⁶⁵Zn in the p3/2–f5/2–p1/2 shell model with a Gaussian force

⁶⁵Zn is modelled as two protons and seven neutrons outside an inert ⁵⁶Ni core, in the finite basis of the orbits 1p3/2, 0f5/2 and 1p1/2 at ε = 0, 0.8 and 1.1 MeV. They interact only through the force v exp(−r₁₂²/(0.8 b)²), for oscillator orbitals of length b, with v = −40, −40, 0 and 0 MeV in triplet-even, singlet-even, triplet-odd and singlet-odd states. Bound the ground-state energy E, the lowest of 6,457 levels.

Bounds are rounded outwards (lower ones down, upper ones up). Gaps come from the printed numbers, and each set of other percentages is rounded to sum to 100%, counting any unlisted rest.

Diagonal elements of the interaction V, in MeV:
p3/2–p3/2, J = 0…3: −1.57, −0.97, −0.46, −1.38
p3/2–f5/2, J = 1…4: −1.70, −0.80, −0.52, −0.80 (T = 0) and 0, −0.16, −0.06, −0.63 (T = 1)
p3/2–p1/2, J = 1, 2: −1.65, −1.38 (T = 0) and 0, −0.92 (T = 1)
f5/2–f5/2, J = 0…5: −1.43, −0.97, −0.47, −0.65, −0.20, −1.35
f5/2–p1/2, J = 2, 3: −0.49, −1.12 (T = 0) and −0.57, −0.05 (T = 1)
p1/2–p1/2, J = 0, 1: −0.78, −1.11
Between J = 0 pairs in p3/2, f5/2, p1/2, V ≈ [−1.57, −0.59, −1.11; −0.59, −1.43, −0.42; −1.11, −0.42, −0.78].

Average over all determinants of protons (p3/2)², neutrons (p3/2)⁴ (f5/2)³. Pair counts times means of the unrounded V, isospin 0 then 1, are 5·(−1.2597) + 10·(−0.6453) for p3/2–p3/2, 3·(−0.8329) + 15·(−0.2884) for p3/2–f5/2 and 3·(−0.3750) for f5/2–f5/2. With Σε = 2.4, this centroid gives E ≤ −18.30.

H is the sum over 36 pairs of V + (ε₁ + ε₂)/8, whose lowest eigenvalues, with their (J, T), are at least −2.638 (0, 1), −2.401 (1, 0), −2.095 (1, 0) and −1.514 (2, 0). So E ≥ 36·(−2.638) ≥ −94.97. By Sasaki's bound one pair state holds at most (9 − 1)/2 = 4 pairs, so filling the multiplets gives E ≥ 12·(−2.638) + 12·(−2.401) + 12·(−2.095) ≥ −85.61.

Minimizing ⟨H⟩ over two-body density matrices that obey necessary conditions gives a lower bound. Coupled to good angular momentum, the matrix has 63 entries, with ⟨T²⟩ ≥ 35/4. D, Q and G require ⟨O†O⟩ ≥ 0 for O = aa, a†a† and a†a, and T1 and T2 require ⟨O†O + OO†⟩ ≥ 0 for a†a†a† and a†a†a, in blocks labelled by the rank and isospin of O. Where a row's optimum clearly violates a block not yet imposed, one is named. The last row gives up isospin averaging, to fix exactly Z = 2 valence protons.
conditions | blocks, largest size | E ≥ | gap | violated eigenvalue | time
D | 10, 5 | −94.95 | 1199% | G(1, 0): −4.4 | 30 ms
DQ | 20, 5 | −93.57 | 1176% | G(1, 0): −3.5 | 50 ms
DG | 22, 8 | −29.92 | 97% | Q(1, 0): −0.16 | 70 ms
DQG | 32, 8 | −29.62 | 92% | T2(1/2, 1/2): −0.22 | 70 ms
+T1 | 45, 22 | −28.97 | 81% | T2(1/2, 1/2): −0.15 | 0.2 s
+T2 | 60, 66 | −26.82 | 44% | – | 1 s
+sharp Z | 64, 130 | −25.29 | 18% | – | 13 s
From above, Hartree–Fock (0.1 s) gives −23.23 and diagonalization (6,457 states, 0.4 s) gives −24.20. So −25.29 ≤ E ≤ −24.20 MeV, with the lower bound from the +sharp Z row, whose own certificate isn't printed. Gaps to that upper bound are shares of 5.90 MeV, the trial state's gain below the centroid.

In the trial state, the DQG certificate's squares make up its gap of 5.42 MeV (G 81%, D 17%, Q 2%). Of its 12 G blocks, these matter most. Listed, from unrounded values, are the lowest eigenvalue at the DQ optimum, the MeV lost if the block is dropped, its squares' value in the trial state, and the main transitions in its leading square.
block | eigenvalue | loss | value | transitions
(1, 0) | −3.50 | 11 | 0.63 | 28% p3/2→p3/2, 19% f5/2→f5/2, 17% p1/2→p3/2
(2, 0) | −3.50 | 1.5 | 0.26 | 40% f5/2→p3/2, 31% f5/2→p1/2, 8% p3/2→p1/2
(3, 0) | −3.50 | 1.3 | 0.41 | 71% f5/2→f5/2, 21% f5/2→p1/2, 5% p1/2→f5/2
(1, 1) | −0.83 | 1.0 | 2.51 | 27% f5/2→f5/2, 26% p3/2→p3/2, 22% p1/2→p3/2
(2, 1) | −0.83 | 0.21 | 0.58 | 34% f5/2→p1/2, 26% p1/2→p3/2, 15% p3/2→p3/2

The orbits' occupations (uncertified), and the number of pairs in the fullest J = 0 isotriplet, with I the total spin:
optimum | p3/2 | f5/2 | p1/2 | pairs | ⟨I²⟩
DQ | 4.00 | 3.00 | 2.00 | 36.00 | −299.3
DQG | 4.41 | 2.69 | 1.90 | 2.66 | 0.03
+T1 | 4.30 | 3.05 | 1.64 | 2.44 | 0.009
+T2 | 5.34 | 1.71 | 1.95 | 2.33 | 0.5
Hartree–Fock | 5.65 | 1.14 | 2.21 | 1.77 | 13.0
diagonalization | 5.56 | 1.38 | 2.06 | 2.21 | 8.8
The +T2 optimum is still no state, as an odd number of nucleons has ⟨I²⟩ ≥ 3/4.

Neighbouring nuclei, with the same H, have these two lower bounds and upper bound:
nucleus | DQG | +T2, proton number fixed exactly | E ≤
⁶³Zn | −22.44 | −19.57 | −18.48
⁶⁴Zn | −26.06 | −22.46 | −22.25
⁶⁵Zn | −29.62 | −25.29 | −24.20
⁶⁶Zn | −33.21 | −28.04 | −27.81
⁶⁷Zn | −36.82 | −30.76 | −29.81
Removing a neutron from ⁶⁵Zn changes E by 1.74 to 3.04 MeV. E(⁶⁴Zn) + E(⁶⁶Zn) − 2E(⁶⁵Zn) is between −2.10 and 0.52, which leaves its sign open.